Model of an ion on its first red and second blue sidebands with a Stark term: which of two sectors lies lower

A doublet (σz = ±1, σ₊ = σ₋† = |↑⟩⟨↓|) couples to an untruncated oscillator a. In units of a's quantum,
H = a†a + 1.5σz − 0.5σz a†a + 1.5(aσ₊ + a†σ₋) + 0.4(a†²σ₊ + a²σ₋).
E₁ is the lowest energy among the states that H connects to |0,↓⟩ (no quanta), and E₂ the same for |1,↑⟩. Enclose E₂ − E₁.

Bounds are rounded outwards (lower ones down, upper ones up), and pivots are rounded down. Gaps come from the printed numbers.

First sector. aσ₊ annihilates |0,↓⟩, and a†²σ₊ and a†σ₋ alternately generate |0,↓⟩, |2,↑⟩, |3,↓⟩, |5,↑⟩, |6,↓⟩, …. In this chain d(n) = ⟨n|H|n⟩ and β(n) = ⟨n−1|H|n⟩², counting sites from 0.
|3j,↓⟩: d(2j) = 3j − 1.5 + 0.5(3j) = 4.5j − 1.5, β(2j) = 2.25(3j).
|3j+2,↑⟩: d(2j+1) = (3j+2) + 1.5 − 0.5(3j+2) = 1.5j + 2.5, β(2j+1) = 0.16(3j+2)(3j+1).
Thus d = −1.5, 2.5, 3, 4, 7.5, 5.5, 12, 7, … and β = 0, 0.32, 6.75, 3.2, 13.5, 8.96, 20.25, 17.6, ….

Second sector. a²σ₋ annihilates |1,↑⟩, and a†σ₋ and a†²σ₊ alternately generate |1,↑⟩, |2,↓⟩, |4,↑⟩, |5,↓⟩, |7,↑⟩, ….
|3j+1,↑⟩: d(2j) = (3j+1) + 1.5 − 0.5(3j+1) = 1.5j + 2, β(2j) = 0.16(3j+1)(3j).
|3j+2,↓⟩: d(2j+1) = (3j+2) − 1.5 + 0.5(3j+2) = 4.5j + 1.5, β(2j+1) = 2.25(3j+2).
Thus d = 2, 1.5, 3.5, 6, 5, 10.5, 6.5, 15, … and β = 0, 4.5, 1.92, 11.25, 6.72, 18, 14.4, 24.75, ….

In the first sector, ψ = (20, −5, 3, −1) has Σψ² = 435 and Σdψ² = −600 + 62.5 + 27 + 4 = −506.5, and the links subtract 2(100√0.32 + 15√6.75 + 3√3.2) ≥ 201.81, so ⟨H⟩ ≤ (−506.5 − 201.81)/435 ≤ −1.628. For any weight q > 0, a link can lower the energy by at most qψ(n)² + (β/q)ψ(n−1)², by a completed square. So H ≥ diag R, with R(n) = d(n) − q(n) − β(n+1)/q(n+1) and q(0) = 0. In the second sector, q(2j) = 0.4(3j+1) and q(2j+1) = 0.9(3j+2) give, for n ≥ 1,
R(2j) = 1.5j + 2 − 0.4(3j+1) − 2.5 = 0.3j − 0.9,
R(2j+1) = 4.5j + 1.5 − 0.9(3j+2) − 0.4(3j+3) = 0.6j − 1.5.
Beyond site 6, R(n) ≥ R(7) = 0.3 ≥ x = −0.912, so there the pivots of H − x, eliminated inwards by p(n) = d(n) − x − β(n+1)/p(n+1), are at least q(n). From q(7) = 9.9, rounding down:
p(6): 7.412 − 24.75/9.9 → 4.912
p(5): 11.412 − 14.4/4.912 → 8.48
p(4): 5.912 − 18/8.48 → 3.789
p(3): 6.912 − 6.72/3.789 → 5.138
p(2): 4.412 − 11.25/5.138 → 2.222
p(1): 2.412 − 1.92/2.222 → 1.547
p(0): 2.912 − 4.5/1.547 → 0.003
All are positive, so E₂ ≥ −0.912 > −1.628 ≥ E₁.

Conversely, for E₂, ψ = (37, −50, 31, −20, 13, −6, 3) has Σψ² = 5444 and Σdψ² = 2738 + 3750 + 3363.5 + 2400 + 845 + 378 + 58.5 = 13533, and the links subtract 2(1850√4.5 + 1550√1.92 + 620√11.25 + 260√6.72 + 78√18 + 18√14.4) ≥ 18449.9, so ⟨H⟩ ≤ (13533 − 18449.9)/5444 ≤ −0.903. For E₁, q(2j) = 3j and q(2j+1) = 0.4(3j+2) give
R(2j) = 4.5j − 1.5 − 3j − 0.4(3j+1) = 0.3j − 1.9,
R(2j+1) = 1.5j + 2.5 − 0.4(3j+2) − 2.25 = 0.3j − 0.55.
Beyond site 3, R(n) ≥ R(4) = −1.3 ≥ x = −1.64, and from q(4) = 6:
p(3): 5.64 − 13.5/6 → 3.39
p(2): 4.64 − 3.2/3.39 → 3.696
p(1): 4.14 − 6.75/3.696 → 2.313
p(0): 0.14 − 0.32/2.313 → 0.001
Hence 0.716 ≤ E₂ − E₁ ≤ −0.903 + 1.64 = 0.737.

With more digits, and the two gaps' sum relative to the splitting of about 0.727:
last site kept | E₁ | E₂ | both gaps/splitting | decided | time
1 | [−1.667, −1.578] | [−1.14, −0.38] | 1.2 | yes | 7 ms
3 | [−1.6385, −1.6296] | [−0.98, −0.81] | 0.25 | yes | 8 ms
5 | [−1.63587, −1.63514] | [−0.918, −0.894] | 0.034 | yes | 8 ms
7 | [−1.635682, −1.635633] | [−0.9094, −0.9068] | 0.0036 | yes | 9 ms
10 | [−1.63567015, −1.63566932] | [−0.908476, −0.908428] | 6.7e-5 | yes | 8 ms
So 0.727193 ≤ E₂ − E₁ ≤ 0.727243 from the last row, against 3 without the coupling. The last row's upper states have ⟨a†a⟩ ≈ 0.218 and ⟨σz⟩ ≈ −0.883, against ⟨a†a⟩ ≈ 2.59 and ⟨σz⟩ ≈ −0.083 (uncertified).

With the couplings scaled by λ:
λ | E₂ − E₁
0.25 | [2.62, 2.63]
0.5 | [2.05, 2.06]
0.75 | [1.42, 1.43]
1 | [0.727, 0.728]
1.25 | [0.0592, 0.0593]
1.5 | [−0.0000661, −0.0000660]
Both levels are continuous in λ, so they cross between λ = 1.25 and 1.5.